Sturmian bounds for BeLi₂H₃¹²⁺ as a piece of the diamond lattice

Nuclei 1–6, of charges 3, 1, 3, 1, 1, 4, are fixed at (0,2,2), (1,1,1), (2,0,2), (2,2,0), (3,3,1) and (4,4,0), in units of 0.5/√3. An electron in ℝ³, at distances r₁, …, r₆ from them, has H = −½Δ − 3/r₁ − 1/r₂ − 3/r₃ − 1/r₄ − 1/r₅ − 4/r₆ in atomic units. We enclose its ground energy E.

Bounds are rounded outwards (lower ones down, upper ones up), and the ratios Mv/v up for E's lower bound and down for its upper one. Gaps and percentages of −E come from the printed bounds.

The point group Cs makes the sites within {1,3} equivalent. The table gives the distances Rᵢⱼ, the potential of the other charges Zⱼ, and ⟨H⟩ (rounded up) in each nucleus's own 1s orbital. Distances, overlaps and matrices are shown rounded, but used unrounded.
site | to 1 | to 2 | to 3 | to 4 | to 5 | to 6 | Σ Zⱼ/Rᵢⱼ | 1s energy
1 | 0 | 0.5 | 0.816 | 0.816 | 0.957 | 1.41 | 10.8 | −14.8
2 | 0.5 | 0 | 0.5 | 0.5 | 0.816 | 1.26 | 18.4 | −10.1
4 | 0.816 | 0.5 | 0.816 | 0 | 0.5 | 0.816 | 16.2 | −10.1
5 | 0.957 | 0.816 | 0.957 | 0.5 | 0 | 0.5 | 17.5 | −10.2
6 | 1.41 | 1.26 | 1.41 | 0.816 | 0.5 | 0 | 8.26 | −16.1
Site 6 gives E ≤ −16.1, and merging all 13 units of charge gives E ≥ −84.5.

In the inner product of −½Δ + k²/2, k/rᵢ = Σₙ Pᵢₙ/n, where Pᵢₙ projects on the n² Sturmians of shell n about site i (hydrogen orbitals, all with exponent k). So H ≥ −k²/2 exactly when K = Σ ZᵢPᵢₙ/n is at most k (Birman–Schwinger). Past shell N, replacing 1/n by 1/(N+1) raises K and gives a lower bound on E, while replacing it by 0 gives an upper bound. As Σₙ Pᵢₙ = 1, either leaves a finite matrix.

For N = 1, K ≤ 6.5 + ½Σ ZᵢPᵢ₁, and that sum's nonzero eigenvalues are those of Mᵢⱼ = S(Rᵢⱼ)Zⱼ, with the overlap S(R) = (1+kR)e^(−kR). For a positive v, the top one lies between the least and greatest (Mv)ᵢ/vᵢ (Collatz–Wielandt). At k = 8.6, S(0.5) = 0.072, S(0.816) = 0.0072, S(0.957) = 0.0025 and the rest are under 0.0005. Here are M, with its columns summed over equivalent sites, and a v:
M | 1,3 | 2 | 4 | 5 | 6 | v | Mv/v
1 | 3.021 | 0.072 | 0.007 | 0.002 | <0.001 | 1 | 3.104
2 | 0.431 | 1 | 0.072 | 0.007 | 0.001 | 1 | 1.512
4 | 0.043 | 0.072 | 1 | 0.072 | 0.029 | 1 | 1.216
5 | 0.015 | 0.007 | 0.072 | 1 | 0.288 | 1 | 1.382
6 | <0.001 | <0.001 | 0.007 | 0.072 | 4 | 1 | 4.080
So K ≤ 6.5 + 4.080/2 ≤ 8.6, and E ≥ −36.98.
For the upper bound, K ≥ Σ ZᵢPᵢ₁. At k = 4.2, S(0.5) = 0.380, S(0.816) = 0.144, S(0.957) = 0.090, S(1.26) = 0.032 and S(1.41) = 0.018. Here are M, with its columns summed over equivalent sites, and a v:
M | 1,3 | 2 | 4 | 5 | 6 | v | Mv/v
1 | 3.431 | 0.380 | 0.144 | 0.090 | 0.073 | 1 | 4.426
2 | 2.278 | 1 | 0.380 | 0.144 | 0.127 | 1 | 4.454
4 | 0.861 | 0.380 | 1 | 0.380 | 0.574 | 1 | 5.297
5 | 0.540 | 0.144 | 0.380 | 1 | 1.518 | 2 | 4.568
6 | 0.110 | 0.032 | 0.144 | 0.380 | 4 | 4 | 4.261
So K reaches 4.261 ≥ 4.2, and E ≤ −8.82.

More shells, with k tuned, give these bounds in interval arithmetic. Only functions invariant under Cs are needed, as the ground state is positive.
N | functions | tail 13/(N+1) | lower | upper | gap/(−E) | time
1 | 5 | 13/2 | −36.2 | −9.1 | 156% | 20 ms
2 | 21 | 13/3 | −24.9 | −12.0 | 74% | 10 ms
3 | 54 | 13/4 | −20.5 | −14.7 | 33% | 20 ms
4 | 110 | 13/5 | −18.6 | −16.1 | 14% | 30 ms
6 | 315 | 13/7 | −17.67 | −17.11 | 3.2% | 80 ms
8 | 684 | 13/9 | −17.52 | −17.28 | 1.4% | 0.4 s
11 | 1650 | 13/12 | −17.460 | −17.360 | 0.58% | 3.7 s
From N = 6 to 11 the gap falls like N^−2.8. The upper bound passes site 6's −16.1 by N = 6. An uncertified Ritz calculation in 330 Gaussians gives −17.42.

A cut only misprices the weight beyond it. Here, uncertified, are the N = 11 trial state's weights ⟨Pᵢₙ⟩ in percent, the Gaussians' ⟨1/rᵢ⟩ = −∂E/∂Zᵢ, and the same derivative of the N = 2 lower bound.
site | n=1 | 2 | 3 | 4 | 5 | n>5 | ⟨1/rᵢ⟩ | at N=2
1 | 18.7 | 23.2 | 23.3 | 13.2 | 7.5 | 14.1 | 1.65 | 2.28
2 | 24.7 | 34.9 | 14.2 | 9.3 | 7.7 | 9.2 | 1.90 | 2.28
4 | 15.2 | 33.9 | 29.6 | 13.3 | 2.3 | 5.7 | 1.74 | 2.31
5 | 19.1 | 28.5 | 28.1 | 15.4 | 4.1 | 4.8 | 1.84 | 2.64
6 | 23.4 | 12.1 | 13.3 | 17.4 | 17.3 | 16.5 | 1.79 | 6.82
So ⟨−½Δ⟩ ≈ −17.42 + 6×1.65 + 1.90 + 1.74 + 1.84 + 4×1.79 ≈ 5.1. Cutting only some sites from 8 shells to 2 drops the lower bound from −17.52 to −22.37 for {1,3} (28% of −E), −19.36 for {6} (11%), −17.83 for {2} (1.8%), −17.69 for {4} (0.98%) and −17.65 for {5} (0.75%).

Changing the charge of {2}, at N = 8:
charge | E
0.25 | [−16.46, −16.05]
0.5 | [−16.76, −16.40]
0.75 | [−17.11, −16.81]
1 | [−17.52, −17.28]
1.25 | [−18.01, −17.81]
1.5 | [−18.57, −18.39]
E is concave in it, with slope −⟨1/r₂⟩. So the chords from 1 to 0.25 and 1.5 prove 1.0 ≤ ⟨1/r₂⟩ ≤ 2.58.